Jaynes–Cummings–Hubbard model on the hyperkagome lattice at filling 1

Each site of the infinite hyperkagome lattice (corner-sharing triangles in three dimensions) holds any number of photons a, and one two-level atom with lowering operator σ, so that n = a†a + σ†σ counts excitations. A site has 4 neighbours.
H = −Σ_⟨ij⟩ K_ij + Σ u_i, with K_ij = a_i†a_j + h.c. and u = −20(a†σ + σ†a).
Bound e, the lowest energy per site at mean density ⟨n⟩ = 1.

Bounds and percentage ranges are rounded outwards (lower ends down, upper ends up), and the tail's coefficients down. Gaps and other percentages come from the printed numbers.

Anderson's bound writes H as a sum of overlapping cluster Hamiltonians h, each at least its lowest level. A chemical potential handles the density: replacing u by v = u + 13.5n shifts e by 13.5. Each h conserves N = Σ n, so small N can be diagonalized (levels at or near the minimum are rounded down, to certified floors). For the tail of large N, h is bounded by a sum of one-site floors, since ±K_ij ≤ n_i + n_j, and a tangent to the lower polariton, −20√n, gives u ≥ −15 − (20/3)n.
A bond has h = −K₁₂ + ¼(v₁ + v₂). On |σ, σ⟩, |a, σ⟩, |a, a⟩, |aσ, 0⟩, |a², 0⟩ (symmetrized) it is [27/4, −5√2, 0, 0, 0; −5√2, 27/4, −5√2, −1, 0; 0, −5√2, 27/4, 0, −2; 0, −1, 0, 27/4, −5√2; 0, 0, −2, −5√2, 27/4]. For N = 0…5 the lowest levels are 0, −2.15, −3.6979, −3.674, −3.254, −2.589. For whole n the floor is (17/24)n − 3.75 ≥ 0.7n − 3.75 on each end, so h ≥ 0.7N − 7.5, which is at least −3.3 from N = 6 on. So e ≥ −13.5 + 2 × (−3.6979) ≥ −20.896.

For the star of bonds around a site, let h be 0.68u + 10.76n at the centre, plus the mean of 0.32u + 6.13n − 2K over its 4 neighbours. For N = 0…8 the lowest levels are 0, −2.968, −3.247, −3.446, −3.56, −3.5623, −3.2, −2.727, −2.176, and none is below −1.567 from there to N = 23. For whole n the floor is (317/75)n − 10.2 ≥ 0.49n − 10.2 on the centre and 0.49916n − 1.2 ≥ 0.49n − 1.2 on each of 4 tips, so h ≥ 0.49N − 15, which is at least −3.24 from N = 24 on. The stars add up to H with u replaced by u + 16.89n, so e ≥ −16.89 − 3.5623 ≥ −20.453.

Trial states bound e from above. The best Gutzwiller product of one-site states that was found has probabilities P(0), P(1), … ≈ 0.070, 0.861, 0.067, 0.002, <0.001, … with |⟨a⟩| = 0.49 and |⟨σ⟩| = 0.30. From its unrounded amplitudes, on-site energy −19.162 and hopping −0.943 give e ≤ −20.105. Products of clusters of 2 sites, holding 1/4 of the bonds, give −20.136. Those of 3 sites, holding 1/2 of the bonds, give −20.182. A pair gas starts from n = 1 everywhere, each site in its lowest state, with energy −20. Exciting a bond to the normalized first-order correction to its two sites costs Δ = 200/17, with matrix element τ = 1.213. Let ψ be the square root of a distribution that excites disjoint bonds with weight y² each, y = 0.096. As ψ ≥ 0 and no off-diagonal element of H is positive, other hops can be dropped, and a bond that is excited with probability w adds at most w(Δ − 2τ/y). The monomer–dimer recursion gives w ≥ 0.008662. With 2 bonds per site that adds at most −0.233, so e ≤ −20.233.

In the table, a cluster's bonds first have equal weights within a class, each with its share of its ends. Then each u, n and bond gets its own weight. The chemical potential is optimized for every entry. Sectors up to the listed N are certified one by one, on symmetric states, which hold the lowest level by Perron–Frobenius. A star's rim is the bonds among its tips. Gaps from the reweighted bounds to −20.233 are relative to T = 0.438, the size of the retained hopping energy in the pair gas.
clusters | sites | N ≤ | states in the largest sector | e ≥ (equal) | e ≥ (reweighted) | gap | seconds
bonds | 2 | 18 | 37 | −20.896 | −20.896 | 151% | 0.08
pairs of adjacent bonds | 3 | 12 | 301 | −20.686 | −20.652 | 96% | 0.8
triangles | 3 | 10 | 77 | −20.647 | −20.647 | 95% | 0.1
stars | 5 | 23 | 20084 | −20.487 | −20.452 | 50% | 6
stars with their rims | 5 | 23 | 51368 | −20.513 | −20.452 | 50% | 21

Once averaged over the lattice's symmetries, a state has the same ⟨n⟩, ⟨u⟩ and ⟨K⟩ throughout each class, and reweighting exploits that. The optimum of the equally weighted stars with their rims has these uncertified averages:
part | averages | its best share of the class's u or K
α: 1 site of degree 4 | ⟨n⟩ = 1.00, ⟨u⟩ = −19.25 | 0.67
β: 4 sites of degree 2 | ⟨n⟩ = 1.00, ⟨u⟩ = −19.39 | 0.33
4 bonds α–β | ⟨K⟩ = 0.55 | 0.99
2 bonds β–β | ⟨K⟩ = 0.64 | 0.01
After reweighting, ⟨u⟩ = −19.30 on sites and ⟨K⟩ = 0.57 on bonds. Leaving the weights of n, of u or of the bonds unoptimized gives −20.500, −20.506 or −20.509. With all weights free, also making equivalent sites agree on every P(n) up to n = 4 gives −20.451. At the reweighted optimum (−20.452) the 5-site cluster has N = 5. Thus −20.451 ≤ e ≤ −20.233, and the Gutzwiller bound is too high by 29% to 79% of T.

With the hopping scaled by s, using reweighted triangles:
s | e ≥ | Gutzwiller e ≤
1/4 | −20.034 | −20.000
1/2 | −20.147 | −20.000
3/4 | −20.350 | −20.000
5/4 | −21.032 | −20.428
3/2 | −21.491 | −20.874
2 | −22.572 | −21.971
As e is concave in s, the true hopping energy at s = 1 is at least (−22.572 + 20.233)/1 = −2.339 and at most (−20.233 + 20.034)/0.75 < −0.265.